A Landau-level droplet of six spin-polarized fermions at L = 19 with Gaussian repulsion: bounds from smaller clusters

Six spin-polarized fermions in the plane are restricted to one Landau level, with orbitals of angular momentum 0, 1, 2, … and total angular momentum L = 19, which leaves 5 states. A pair of relative angular momentum m (odd) has the energy V_m = (3/4)^m, as for a Gaussian potential in the lowest level. Bound the least interaction energy E.

Bounds are rounded outwards (lower ones down, upper ones up), the certificate's constant down, and the first term of each S(x) up. Gaps come from the printed numbers.

The energy is Σ V_m n_m, where n_m ≥ 0 is the mean number of pairs with that m, so conditions on the n_m bound it from below. The m of the 15 pairs sum to 6/2 times the part of L that isn't in the centre of mass, so Σ m n_m ≤ 6·19/2 = 57, a mean m ≤ 19/5. The optimum, on the convex hull of V_m, is n₃ = 9 and n₅ = 6, with V₃ = 27/64 and V₅ = 243/1024, so E ≥ 9·(27/64) + 6·(243/1024) → 5.22.

The guiding-centre structure factor at wave number √x is a mean square. Averaged over directions, that says S(x) = 3 exp(x/2) + Σ n_m L_m(x) ≥ 0, with Laguerre's L_m. With the first term rounded up, that optimum has S(0.8) ≈ 4.48 + 9·(−0.525) + 6·(−0.571) ≈ −3.7. Imposing it at 19 points up to x = 5 gives 6.02, at n₁ ≈ 4.64, n₃ ≈ 1.48, n₅ ≈ 7.11 and n₇ ≈ 1.77 (rounded afterwards). The rounded certificate is V_m ≥ 0.7914 − 0.0832 m + 0.235 L_m(0.8) + 0.0013 L_m(5) for m = 1, 3, …, 19, so E ≥ 15·0.7914 − 0.0832·57 − 0.235·4.48 − 0.0013·36.55 ≥ 6.02.

Clusters give another bound. Let e_k(M) be the least energy of k particles with angular momentum M. Any k of the six have the same energy per pair as the whole, and a mean internal M ≤ 19(k − 1)/5, so the lower convex hull of e_k over all M ≤ 19 bounds that energy. Only M near the mean are listed, but the hull also takes in the others, bounded by diagonalization or by the hull for k − 1.
k = 3, mean M ≤ 38/5: for M = 3 to 12, e₃ ≥ 2.0039, 2.0039, 1.6463, 1.3463, 1.3463, 1.178, 0.9, 0.9, 0.8222, 0.6023. The one internal state at M = 6 has (9 V₁ + 30 V₃ + 9 V₅)/16. The hull rests on M = 6 and 9, so E ≥ (15/3)·[(7/15)·1.3463 + (8/15)·0.9] ≥ 5.54.
k = 4, mean M ≤ 57/5: for M = 7 to 16, e₄ ≥ 3.6053, 3.253, 2.9164, 2.6189, 2.6189, 2.3539, 2.1856, 1.9264, 1.9264, 1.7992. The hull rests on M = 10 and 14, so E ≥ (15/6)·[(13/20)·2.6189 + (7/20)·1.9264] ≥ 5.94.
k = 5, mean M ≤ 76/5: for M = 11 to 19, e₅ ≥ 5.4533, 5.1223, 4.768, 4.4617, 4.1446, 4.1446, 3.9294, 3.6185, 3.4762. The hull rests on M = 15 and 18, so E ≥ (15/10)·[(14/15)·4.1446 + (1/15)·3.6185] ≥ 6.16.

From above, the best single configuration, in the orbitals 0, 1, 3, 4, 5, 6, has n₁, n₃, …, n₁₅ ≈ 5.59, 3.76, 2.57, 1.45, 1.19, 0.45, 0, 0 and, from all its unrounded n_m, E ≤ 6.69. Diagonalization gives 5.20, 3.86, 2.88, 1.53, 0.95, 0.50, 0.08, 0 and E ≤ 6.51.
bound | largest matrix | E ≥ | gap/6.51 | time
pairs | 1 | 5.22 | 20% | –
pairs and S(x) | 1 | 6.02 | 7.5% | 2 ms
k = 3 | 12 | 5.54 | 15% | 20 ms
k = 4 | 39 | 5.94 | 8.8% | 20 ms
k = 5 | 23 | 6.16 | 5.4% | 10 ms

For L = 16 to 21, the best of these methods, rerun at each L, put E in [7.08, 7.49], [6.76, 7.18], [6.45, 6.82], [6.16, 6.51], [5.93, 6.21], [5.71, 5.87]. So it falls strictly on reaching L = 21, where the lowest state can't be a centre-of-mass excitation.